An exciton in one subband of a thick well

The attraction v is the mean of 1/√(r² + z²) over a Gaussian separation z with standard deviation w = 2. In excitonic units the relative motion in the continuum plane has H = −½∇² + V, with V = −v. Enclose E, the lowest level with angular momentum m = 3.

Bounds are rounded outwards (lower ones down, upper ones up), and coefficients so as to lower each tangent and raise the parabola. Gaps and percentages come from the printed numbers.

On radial functions, with measure r dr, H = −½(d²/dr² + (1/r)d/dr) + 4.5/r² + V. Near 0, v ≈ 0.3989 ln(4.239/r), and far out v ≈ 1/r − 2/r³. Since V ≥ −1/r, the Coulomb level with no nodes, n = 7/2, gives E ≥ −1²/(2·3.5²) = −2/49. V is convex in 1/r, so it lies above its tangent at r = 13, −0.00166 − 0.9673/r. Hence E ≥ −0.00166 − 0.9673²/(2·3.5²) ≥ −0.03986. V is concave in r², so it lies below the parabola −0.0925 + 0.0001194r² that touches at r = 16. Its frequency is ω = √0.0002388, so E ≤ −0.0925 + 4ω ≤ −0.0306.

The positive function ψ = r³ (r + 0.59)^(0.0944) exp(−0.28r) has
  Hψ/ψ = V − 0.0392 + 0.42/r + 0.586432/(r + 0.59) + 0.04274432/(r + 0.59)².
Interval arithmetic shows that this exceeds −0.0398 everywhere, so by Barta's theorem E does too.
Some values, each from the unrounded v:
r | r·v | V | tangent | parabola | Hψ/ψ
0.4 | 0.380 | −0.951 | −2.42 | −0.0925 | 0.696
1 | 0.614 | −0.614 | −0.969 | −0.0924 | 0.152
4 | 0.913 | −0.228 | −0.243 | −0.0906 | −0.0327
7 | 0.965 | −0.138 | −0.140 | −0.0866 | −0.0390
10 | 0.982 | −0.0982 | −0.0984 | −0.0806 | −0.0396
20 | 0.995 | −0.0498 | −0.0500 | −0.0447 | −0.0394
40 | 0.999 | −0.0250 | −0.0258 | 0.0985 | −0.0392
70 | 1.00 | −0.0143 | −0.0155 | 0.493 | −0.0392

Temple's E ≥ ⟨H⟩ − variance/(ρ − ⟨H⟩) needs a floor ρ under all but one level of m = 3. The tangent at r = 20, with n = 9/2, gives −0.00048 − 0.9856²/(2·4.5²) ≥ −0.02447. That is used as ρ. The trial φ = r³ (1 + 0.35r)exp(−0.35r) has Hφ = r³ (0.49 − 0.0214375r)exp(−0.35r) + Vφ, so ⟨H⟩ ≈ 0.04083 − 0.08005 = −0.03922, the first term being kinetic, with variance 7.19e-6. Subtracting 7.19e-6/0.0148 gives E ≥ −0.03971.

Lehmann's and Ritz's bounds from r³ (1 + αr)exp(−αr), with a geometric sequence of α chosen afresh in each row. The moments (uncertified) are Ritz's, and the variance is that of the mixture with the highest Temple bound. Gaps are relative to the binding at the best upper bound.
functions | first α | ratio | ⟨r⟩ | ⟨v⟩ | variance | lower | upper | gap/binding | seconds, given the α
1 | 0.35 | – | 13.8 | 0.0800 | 7.2e-6 | −0.03971 | −0.03921 | 0.013 | 0.006
2 | 0.33 | 2 | 14.4 | 0.0774 | 6.8e-7 | −0.039426 | −0.039379 | 0.0012 | 0.007
3 | 0.33 | 1.2 | 14.6 | 0.0766 | 2.4e-7 | −0.039414 | −0.039398 | 4.1e-4 | 0.008
5 | 0.3 | 1.3 | 14.6 | 0.0765 | 2.2e-9 | −0.03940289 | −0.03940277 | 3.0e-6 | 0.01
8 | 0.3 | 1.3 | 14.6 | 0.0765 | 1.2e-10 | −0.0394027803 | −0.0394027771 | 8.1e-8 | 0.01

So −0.0394027803 ≤ E ≤ −0.0394027771. Half of the variance comes from r < 9.5 with one function, and from r < 33 with 8. Relative to the binding energy, the earlier lower bounds fall short of the best upper one by 3.6% (Coulomb), 1.2% (tangent) and 1.0% (Barta).

Varying w:
w | tangent | parabola | lower | upper
0.7 | −0.04069 | −0.0311 | −0.040608 | −0.040607
1.4 | −0.04033 | −0.0309 | −0.040053 | −0.040052
2 | −0.03986 | −0.0306 | −0.039403 | −0.039402
2.8 | −0.03907 | −0.0302 | −0.038404 | −0.038403
5.6 | −0.03584 | −0.0285 | −0.034744 | −0.034743